A ground-state bootstrap for a spin-½ chain with XZX, XZ, ZX and Z terms

Each site n ∈ ℤ has a spin ½, with Pauli matrices Xₙ, Yₙ, Zₙ, and

H = Σₙ [XₙZₙ₊₁Xₙ₊₂ + 0.5 (XₙZₙ₊₁ + ZₙXₙ₊₁) − 2 Zₙ].

Without a trial state, bound ⟨Zₙ⟩ and the energy per site, e, in every translation-invariant ground state.

Bounds are rounded outwards (lower ones down, upper ones up). Widths and percentages come from the printed bounds.

A ground state is stationary and no local operator A can lower its energy, so ⟨[H, A]⟩ = 0 and ⟨A†[H, A]⟩ ≥ 0. Here

[H, Xₙ] = 2i(−2Yₙ + 0.5Xₙ₋₁Yₙ + 0.5YₙXₙ₊₁ + Xₙ₋₁YₙXₙ₊₁),
[H, Yₙ] = 2i(2Xₙ − 0.5Xₙ₋₁Xₙ + 0.5Zₙ₋₁Zₙ − 0.5XₙXₙ₊₁ + 0.5ZₙZₙ₊₁ + Xₙ₋₂Zₙ₋₁Zₙ − Xₙ₋₁XₙXₙ₊₁ + ZₙZₙ₊₁Xₙ₊₂),
[H, Zₙ] = 2i(−0.5Zₙ₋₁Yₙ − 0.5YₙZₙ₊₁ − Xₙ₋₂Zₙ₋₁Yₙ − YₙZₙ₊₁Xₙ₊₂).

A semidefinite program over locally translation-invariant density matrices on four spins gives only ⟨Zₙ⟩ ≥ −1. Each line adds one equation, or the real part of one inequality, rescaled and with its strings translated to the origin. It was picked for its gain and brevity, from up to 12 violated ones tried at that step. Its value at the previous optimum and the program's new bound follow.
- A = X₂ − 2X₁X₂ − 2iX₁Y₂: ⟨24X₁ + 72Z₁ − 37X₁Z₂ − 5Z₁X₂ − 32Z₁Z₂ + 12X₁X₃ − 30X₁Z₂X₃ + 8X₁Z₂Z₃⟩ ≥ 36 (was −104.00), and now ⟨Zₙ⟩ ≥ −0.459.
- A = X₁Y₂X₃: ⟨X₁ + X₁X₂ − 2X₁X₂X₃ + 2X₁Y₂Y₃ + 2Y₁Y₂X₃ − X₁Y₂Y₃X₄⟩ = 0 (was 1.21), and now ⟨Zₙ⟩ ≥ −0.326.
- A = 2X₁ + iY₁ − iY₁X₂: ⟨16X₁ + 30Z₁ − 3X₁Z₂ − 17Z₁X₂ + 4X₁X₃ − 16X₁Z₂X₃ + 2Z₁X₂X₃ + 4X₁Z₂X₃X₄⟩ ≥ 20 (was 14.49), and now ⟨Zₙ⟩ ≥ −0.210.
- A = Z₁Y₂: ⟨Z₁ + 4Z₁X₂ + 2X₁Z₃ − Z₁X₂X₃ − Z₁Y₂Y₃ + Z₁Z₂Z₃ − 2X₁Z₂Y₃Y₄ + 2Z₁Z₂Z₃X₄⟩ = 0 (was −1.58), and now ⟨Zₙ⟩ ≥ −0.160.

Starting afresh from ⟨Zₙ⟩ ≤ 1:
- A = Y₁: ⟨2X₁ − X₁X₂ + Z₁Z₂ − X₁X₂X₃ + X₁Z₂Z₃ + Z₁Z₂X₃⟩ = 0 (was 1.00), and now ⟨Zₙ⟩ ≤ 0.974.
- A = X₁Y₂X₃: ⟨X₁ + X₁X₂ − 2X₁X₂X₃ + 2X₁Y₂Y₃ + 2Y₁Y₂X₃ − X₁Y₂Y₃X₄⟩ = 0 (was −0.24), and now ⟨Zₙ⟩ ≤ 0.972.
- A = X₁Y₂: ⟨X₁ − 2X₁X₂ + 4Y₁Y₂ + X₁X₂X₃ − X₁Y₂Y₃ − X₁Z₂Z₃ − 2X₁Z₂Z₃X₄⟩ = 0 (was −0.41), and now ⟨Zₙ⟩ ≤ 0.969.
- A = Z₁Y₂: ⟨Z₁ + 4Z₁X₂ + 2X₁Z₃ − Z₁X₂X₃ − Z₁Y₂Y₃ + Z₁Z₂Z₃ − 2X₁Z₂Y₃Y₄ + 2Z₁Z₂Z₃X₄⟩ = 0 (was −0.10), and now ⟨Zₙ⟩ ≤ 0.967.

Starting afresh from e ≤ 2.318:
- A = X₂ − 2X₁X₂ − 2iX₁Y₂: ⟨24X₁ + 72Z₁ − 37X₁Z₂ − 5Z₁X₂ − 32Z₁Z₂ + 12X₁X₃ − 30X₁Z₂X₃ + 8X₁Z₂Z₃⟩ ≥ 36 (was −116.98), and now e ≤ 0.138.
- A = Y₁ + Y₁Z₂: ⟨2X₁ − 8Z₁ + 5X₁Z₂ + 3Z₁X₂ − 8Z₁Z₂ + 4X₁X₃ + 12X₁Z₂X₃ + 2X₁Z₂Z₃ + 2Z₁X₂Z₃ + 4X₁Z₂X₃Z₄⟩ ≤ 0 (was 11.99), and now e ≤ −0.121.
- A = 2Z₁X₂ + iZ₁Y₂: ⟨4X₁ + 20Z₁ − X₁Z₂ − 11Z₁X₂ − 14X₁Z₂X₃ + 4Z₁X₂Z₃ + 8X₁Z₂X₃Z₄⟩ ≥ 16 (was 4.50), and now e ≤ −0.279.

The state may be averaged over complex conjugation and over the Pauli strings that commute with H, which settles many equations. With the remaining ones that fit the window (for single strings A within it), and the inequalities of all A on k adjacent spins, the bounds are as follows. Widths are those of e, relative to the estimate |e| ≈ 2.22678 from the trial state below.

spins | k | equations | ⟨Zₙ⟩ | e | width / |e| | time
3 | 1 | 1 | −0.415 to 0.974 | −2.338 to 0.001 | 105% | 0.08 s
4 | 2 | 6 | 0.507 to 0.966 | −2.318 to −1.829 | 22% | 0.1 s
5 | 3 | 28 | 0.815 to 0.946 | −2.2434 to −2.132 | 5.0% | 2 s
6 | 3 | 120 | 0.837 to 0.938 | −2.237 to −2.144 | 4.2% | 32 s

A matrix-product state of bond dimension 32 has ⟨Zₙ⟩ = 0.9253 and proves e ≤ −2.22678. On five spins:

conditions | ⟨Zₙ⟩
equations only | −0.946 to 0.946
equations, k = 1 | −0.061 to 0.946
equations, k = 2 | 0.721 to 0.946
equations, k = 3 | 0.815 to 0.946
e ≤ −2.22678 only | 0.844 to 0.957
equations, k = 3, e ≤ −2.22678 | 0.892 to 0.931

On five spins positivity alone gives e ≥ −2.2475, and commutators raise that to −2.2434, closing about 20% of its gap to −2.22678. Without a trial state, the best bounds are 0.837 ≤ ⟨Zₙ⟩ ≤ 0.938 and −2.237 ≤ e ≤ −2.144. They come from the first table's row for six spins. The programs' certificates are not printed.